Exact dimer ground states of a spin-½ chain with one dimer and a lone spin per cell

Each cell n ∈ ℤ has spins aₙ, bₙ and cₙ of length ½ (ħ = 1), in that order. With Tₙ = aₙ + bₙ,

H = D + λV, D = Σₙ 0.5 Tₙ², V = Σₙ [cₙ·Tₙ₊₁ + 2 cₙ·Tₙ + aₙ₊₁·Tₙ].

Singlets on these dimers have energy 0. Bracket the range −λ₋ ≤ λ ≤ λ₊ in which no state is lower.

Bounds are rounded outwards (lower ones down, upper ones up). Percentages come from the printed bounds.

If C is a spin, or a sum of spins, outside a dimer of total spin T, and has length at most ℓ, then −r T²/2 ≤ C·T ≤ ℓ T²/2, with r = 1 for ℓ = ½ and ℓ + 1 otherwise, the triplet being the worst case. H ≥ 0 as long as each dimer's term in D pays for its terms in λV.

For λ > 0, the terms of V, grouped by dimer, obey (cₙ₋₁ + cₙ + aₙ₊₁)·Tₙ + cₙ·Tₙ ≥ −(5/2 + 1) Tₙ²/2, so λ₊ ≥ 2/7. H is also the sum of the translates of

0.1 T₁² + 0.4 T₂² + λ[c₁·T₂ + 0.5 c₁·T₁ + 1.5 c₂·T₂ + 0.55 a₂·T₁ + 0.45 a₃·T₂],

which on a₁…a₃ first turns negative at |λ| = 0.3082 for total spin ½, 0.3214 for 3/2 and 0.9598 for 5/2 (and no sooner for any other), so λ₊ ≥ 0.308.

Any state with ⟨λV⟩ < 0 wins once |λ| > ⟨D⟩/|⟨V⟩|. Trial states that gained little or nothing are left out. As a product state that repeats every two cells, couple a₁ with b₁ to a singlet, so that ⟨a₁·b₁⟩ = −3/4; likewise c₁ with a₂; likewise b₂ with c₂. Per cell this has ⟨D⟩ = 3/8 and ⟨V⟩ = −9/8, so λ₊ ≤ 1/3. The best state of a finite run, with singlets and unpolarized lone spins elsewhere, gives λ₊ ≤ 0.3193 on c₁…b₃ (total spin 0), 0.3168 on c₁…c₃ (½), 0.3163 on c₁…b₄ (½) and 0.3161 on c₁…b₅ (0). The shares printed above for a₁…a₃ are rounded, so its optimized bound below is higher. Sharing each term among its copies in a cluster, equally or optimally, gives these lower bounds on λ₊:

best cluster tried of each length | equal shares | optimized | short of 0.3161 by | time
c₁…a₃ | 0.292 | 0.292 | 7.6% | 0.02 s
b₁…a₃ | 0.292 | 0.292 | 7.6% | 0.02 s
a₁…a₃ | 0.233 | 0.3090 | 2.2% | 0.04 s
c₁…a₄ | 0.292 | 0.3107 | 1.7% | 0.05 s
b₁…a₄ | 0.292 | 0.3107 | 1.7% | 0.08 s
a₁…a₄ | 0.261 | 0.3129 | 1.0% | 0.2 s
c₁…a₅ | 0.292 | 0.3132 | 0.92% | 0.7 s
b₁…a₅ | 0.292 | 0.3132 | 0.92% | 3 s

So 0.3132 ≤ λ₊ ≤ 0.3161. The lower bound comes from the row c₁…a₅, and the upper from the finite run c₁…b₅, by separate certificates that are not printed.

For λ < 0, the terms of −V, grouped by dimer, obey −(cₙ₋₁ + cₙ + aₙ₊₁)·Tₙ − cₙ·Tₙ ≥ −(3/2 + 1/2) Tₙ²/2, so λ₋ ≥ 1/2.

As a product state that repeats every cell, point a₁, b₁, c₁ up. Per cell this has ⟨D⟩ = 1 and ⟨V⟩ = 2, so λ₋ ≤ 1/2. So λ₋ = 1/2 exactly.